Charge transfer with five strictly correlated electrons on 10 sites of a square lattice

A finite lattice model has five electrons, at most one per site. The sites are A (0,0), B (1,0), C (5,0), D (5,1), E (6,1), F (4,2), G (5,2), H (6,2), J (4,3), K (5,3):

  A B       C
            D E
          F G H
          J K

The softened Coulomb pair energy 200/√(r² + 1) is rounded to w = 141, 115, 89, 82, 67, 63, 60, 53, 49, 47, 46, 44, 39, 38, 37, 34, 32, 31 at squared distances r² = 1, 2, 4, 5, 8, 9, 10, 13, 16, 17, 18, 20, 25, 26, 29, 34, 37, 40. For 0 ≤ x ≤ 0.5 the mean occupations are ρ = A 1 − x, B 0.9 − x, C 0.4, D 0.3 + x, E 0.3, F 0.5, G 0.3 + x, H 0.2 + x, J 0.6, K 0.5 − x. A plan is a mixture of configurations (lists of occupied sites) with these means, and V(x) is the least mean repulsion of any plan.

The pair energies are
    B  C   D   E   F   G   H   J   K
A 141 39  38  32  44  37  31  39  34
B     49  47  38  53  44  37  46  39
C        141 115  82  89  82  60  63
D            141 115 141 115  82  89
E                 82 115 141  67  82
F                    141  89 141 115
G                        141 115 141
H                             82 115
J                                141

Lower bounds. For a potential u on the sites, let c be the least of repulsion minus summed u over the 252 configurations. Averaging over a plan gives V(x) ≥ c + Σ u_i ρ_i(x), a line of slope u_D + u_G + u_H − u_A − u_B − u_K. Each u below is optimal at the stated x, and a configuration that attains c is in brackets.
1. At x = 0, u = (0, 30, 58, 128, 73, 131, 150, 79, 112, 117) has c = 659 − 350 = 309 (ABCGJ) and Σuρ = 362.5 + 210x, so V ≥ 671.5 + 210x.
2. At x = 0.5, u = (0, 29, 213, 330, 239, 284, 329, 253, 213, 222) has c = 776 − 1080 = −304 (ACDFH) and Σuρ = 812.1 + 661x, so V ≥ 508.1 + 661x.
3. Lines 1 and 2 cross at x ≈ 0.36, where u = (0, 30, 81, 185, 106, 156, 199, 119, 96, 104) has c = 710 − 490 = 220 (ABDFH) and Σuρ = 417.8 + 369x, so V ≥ 637.8 + 369x.
4. Lines 1 and 3 cross at x ≈ 0.21, where u = (0, 30, 64, 148, 92, 146, 172, 99, 93, 98) has c = 710 − 423 = 287 (ABDFH) and Σuρ = 373.8 + 291x, so V ≥ 660.8 + 291x.
5. Lines 2 and 3 cross at x ≈ 0.44, where u = (0, 29, 95, 208, 121, 162, 207, 135, 95, 104) has c = 710 − 534 = 176 (ABDFH) and Σuρ = 441.9 + 417x, so V ≥ 617.9 + 417x.
6. Lines 1 and 4 cross at x ≈ 0.13, where u = (0, 30, 59, 130, 74, 132, 152, 80, 80, 85) has c = 659 − 321 = 338 (ABCGJ) and Σuρ = 329.9 + 247x, so V ≥ 667.9 + 247x.
7. Lines 3 and 4 cross at x ≈ 0.29, where u = (0, 30, 71, 158, 95, 156, 182, 102, 96, 98) has c = 710 − 446 = 264 (ABDFH) and Σuρ = 390.9 + 314x, so V ≥ 654.9 + 314x.
8. Lines 3 and 5 cross at x ≈ 0.41, where u = (0, 29, 88, 194, 114, 155, 200, 128, 95, 104) has c = 710 − 506 = 204 (ABDFH) and Σuρ = 425.8 + 389x, so V ≥ 629.8 + 389x.
9. Lines 1 and 6 cross at x ≈ 0.10, where u = (0, 30, 59, 130, 74, 132, 152, 80, 113, 118) has c = 659 − 354 = 305 (ABCGJ) and Σuρ = 366.2 + 214x, so V ≥ 671.2 + 214x.
10. Lines 4 and 6 cross at x ≈ 0.16, where u = (0, 30, 59, 142, 86, 144, 164, 92, 92, 97) has c = 710 − 408 = 302 (ABDFH) and Σuρ = 362.3 + 271x, so V ≥ 664.3 + 271x.
11. Lines 4 and 7 cross at x ≈ 0.26, where u = (0, 30, 71, 155, 92, 153, 179, 99, 93, 98) has c = 710 − 437 = 273 (ABDFH) and Σuρ = 384.3 + 305x, so V ≥ 657.3 + 305x.
12. Lines 3 and 7 cross at x ≈ 0.31, where u = (0, 30, 81, 179, 106, 156, 193, 113, 96, 98) has c = 710 − 478 = 232 (ABDFH) and Σuρ = 410 + 357x, so V ≥ 642 + 357x.
13. Lines 4 and 10 cross at x ≈ 0.18, where u = (0, 30, 64, 147, 91, 144, 169, 97, 92, 97) has c = 710 − 418 = 292 (ABDFH) and Σuρ = 369.8 + 286x, so V ≥ 661.8 + 286x.

Upper bounds. At both ends, and wherever the highest line changes, a plan attains it:
x = 0: 0.3 ABCGJ + 0.3 ABEFK + 0.1 ABDFK + 0.1 ABDHJ + 0.1 ABDJK + 0.1 ACFHJ costs 0.3·659 + 0.3·660 + 0.1·715 + 0.1·658 + 0.1·696 + 0.1·689 = 671.5.
Lines 1 and 9, x = 0.3/4 = 0.075: 0.25 ABDFK + 0.225 ABEGJ + 0.15 ABCGJ + 0.1 ABDHJ + 0.1 ACFHJ + 0.075 ACEFK + 0.075 BCFHK + 0.025 ABDJK costs 0.25·715 + 0.225·674 + 0.15·659 + 0.1·658 + 0.1·689 + 0.075·688 + 0.075·724 + 0.025·696 = 687.25.
Lines 9 and 6, x = 3.3/33 = 0.1: 0.2 ABDFK + 0.2 ABEGJ + 0.1 ABCGJ + 0.1 ABDGJ + 0.1 ABDHJ + 0.1 ACEFK + 0.1 ACFHJ + 0.1 BCFHK costs 0.2·715 + 0.2·674 + 0.1·659 + 0.1·730 + 0.1·658 + 0.1·688 + 0.1·689 + 0.1·724 = 692.6.
Lines 6 and 10, x = 3.6/24 = 0.15: 0.3 ABDGJ + 0.15 ABEGJ + 0.15 ACEFK + 0.15 BCFHK + 0.1 ACFHJ + 0.05 ABDFH + 0.05 ABDFK + 0.05 ABDHJ costs 0.3·730 + 0.15·674 + 0.15·688 + 0.15·724 + 0.1·689 + 0.05·710 + 0.05·715 + 0.05·658 = 704.95.
Lines 10 and 13, x = 2.5/15 = 1/6: 1/3 ABDGJ + 2/15 ABEGJ + 2/15 ACEFK + 2/15 BCFHK + 0.1 ACFHJ + 1/15 ABDFH + 1/30 ABDHJ + 1/30 ACFHK + 1/30 BDEFK costs (1/3)·730 + (2/15)·674 + (2/15)·688 + (2/15)·724 + 0.1·689 + (1/15)·710 + (1/30)·658 + (1/30)·694 + (1/30)·801 = 10642/15.
Lines 13 and 4, x = 1/5 = 0.2: 0.3 ABDGJ + 0.1 ABDFH + 0.1 ABEGJ + 0.1 ACEGJ + 0.1 ACFHJ + 0.1 ACFHK + 0.1 BCFHK + 0.1 BDEFK costs 0.3·730 + 0.1·710 + 0.1·674 + 0.1·708 + 0.1·689 + 0.1·694 + 0.1·724 + 0.1·801 = 719.
Lines 4 and 11, x = 3.5/14 = 0.25: 0.25 ABDGJ + 0.2 ACGHJ + 0.2 BDEFK + 0.1 ABDFH + 0.1 ACFHJ + 0.05 ABEFG + 0.05 ACEGJ + 0.05 BCFHK costs 0.25·730 + 0.2·715 + 0.2·801 + 0.1·710 + 0.1·689 + 0.05·727 + 0.05·708 + 0.05·724 = 733.55.
Lines 11 and 7, x = 2.4/9 = 4/15: 7/30 ABDGJ + 7/30 BDEFK + 0.2 ACGHJ + 0.1 ABDFH + 0.1 ACFHJ + 1/30 ABEFG + 1/30 ACEGJ + 1/30 ACFGH + 1/30 BCGHJ costs (7/30)·730 + (7/30)·801 + 0.2·715 + 0.1·710 + 0.1·689 + (1/30)·727 + (1/30)·708 + (1/30)·775 + (1/30)·745 = 22159/30.
Lines 7 and 12, x = 12.9/43 = 0.3: 0.2 ABDGJ + 0.2 BDEFK + 0.1 ABDFH + 0.1 ACEGJ + 0.1 ACFGH + 0.1 ACGHJ + 0.1 ADFHJ + 0.1 BCGHJ costs 0.2·730 + 0.2·801 + 0.1·710 + 0.1·708 + 0.1·775 + 0.1·715 + 0.1·776 + 0.1·745 = 749.1.
Lines 12 and 3, x = 4.2/12 = 0.35: 0.15 ACFGH + 0.15 ACGHJ + 0.15 BDEFK + 0.15 BDEGJ + 0.1 ABDFH + 0.1 ABDGJ + 0.1 ADFHJ + 0.05 ACDGJ + 0.05 BCGHJ costs 0.15·775 + 0.15·715 + 0.15·801 + 0.15·836 + 0.1·710 + 0.1·730 + 0.1·776 + 0.05·781 + 0.05·745 = 766.95.
Lines 3 and 8, x = 8/20 = 0.4: 0.3 BDEGJ + 0.2 ACFGH + 0.1 ABDFH + 0.1 ACDGJ + 0.1 ACGHJ + 0.1 ADFHJ + 0.1 BDFHK costs 0.3·836 + 0.2·775 + 0.1·710 + 0.1·781 + 0.1·715 + 0.1·776 + 0.1·814 = 785.4.
Lines 8 and 5, x = 11.9/28 = 0.425: 0.3 BDEGJ + 0.275 ACFGH + 0.1 ADFHJ + 0.075 ACDGJ + 0.075 BDGHJ + 0.05 ABDFH + 0.05 ACDHJ + 0.05 BDFHK + 0.025 ADFHK costs 0.3·836 + 0.275·775 + 0.1·776 + 0.075·781 + 0.075·850 + 0.05·710 + 0.05·709 + 0.05·814 + 0.025·785 = 795.125.
Lines 5 and 2, x = 109.8/244 = 0.45: 0.3 BDEGJ + 0.25 ACFGH + 0.15 BDGHJ + 0.1 ACDFH + 0.1 ADFHJ + 0.05 ACDGJ + 0.05 ADFHK costs 0.3·836 + 0.25·775 + 0.15·850 + 0.1·776 + 0.1·776 + 0.05·781 + 0.05·785 = 805.55.
x = 0.5: 0.2 ACFGH + 0.2 BDEGJ + 0.2 BDGHJ + 0.1 ACDFH + 0.1 ADEGJ + 0.1 ADFGH + 0.1 CDFHJ costs 0.2·775 + 0.2·836 + 0.2·850 + 0.1·776 + 0.1·807 + 0.1·892 + 0.1·989 = 838.6.
Mixing neighbouring plans attains it in between, so V is exact throughout. Its greatest sag below its end-to-end chord is 22.66, and relative to that the largest gap was 106% with 2 lines, 29% with 3, 6.3% with 4, 5.7% with 5, 3.9% with 6, 2.1% with 7 to 11 and 0.55% with 12.

At a kink two potentials are optimal, so their difference stops a combination of counts n from fluctuating:
x | slope | in every optimal plan
0.075 | 210 → 214 | n(DG) − n(AB) = −1
0.1 | 214 → 247 | n(JK) = 1
0.15 | 247 → 271 | n(ABC) = 2
1/6 | 271 → 286 | n(CDEGH) = 2
0.2 | 286 → 291 | 2n(G) + n(FH) − n(ABC) = 0, and also n(FG) = 1
0.25 | 291 → 305 | n(CDFG) = 2
4/15 | 305 → 314 | n(ABCK) = 2
0.3 | 314 → 357 | 21n(D) + 11n(EGH) + 10n(C) = 32, and also n(CD) = 1
0.35 | 357 → 369 | n(DGHK) = 2
0.4 | 369 → 389 | 10n(DH) + 9n(E) + 8n(C) + 2n(G) + n(AK) = 21, and also n(AEK) = 1
0.425 | 389 → 417 | n(D) − n(ABJK) = −1
0.45 | 417 → 661 | 2n(DFG) − 59n(AB) = −55
For any bias b between 417 and 661, V(x) − bx is least at x = 0.45.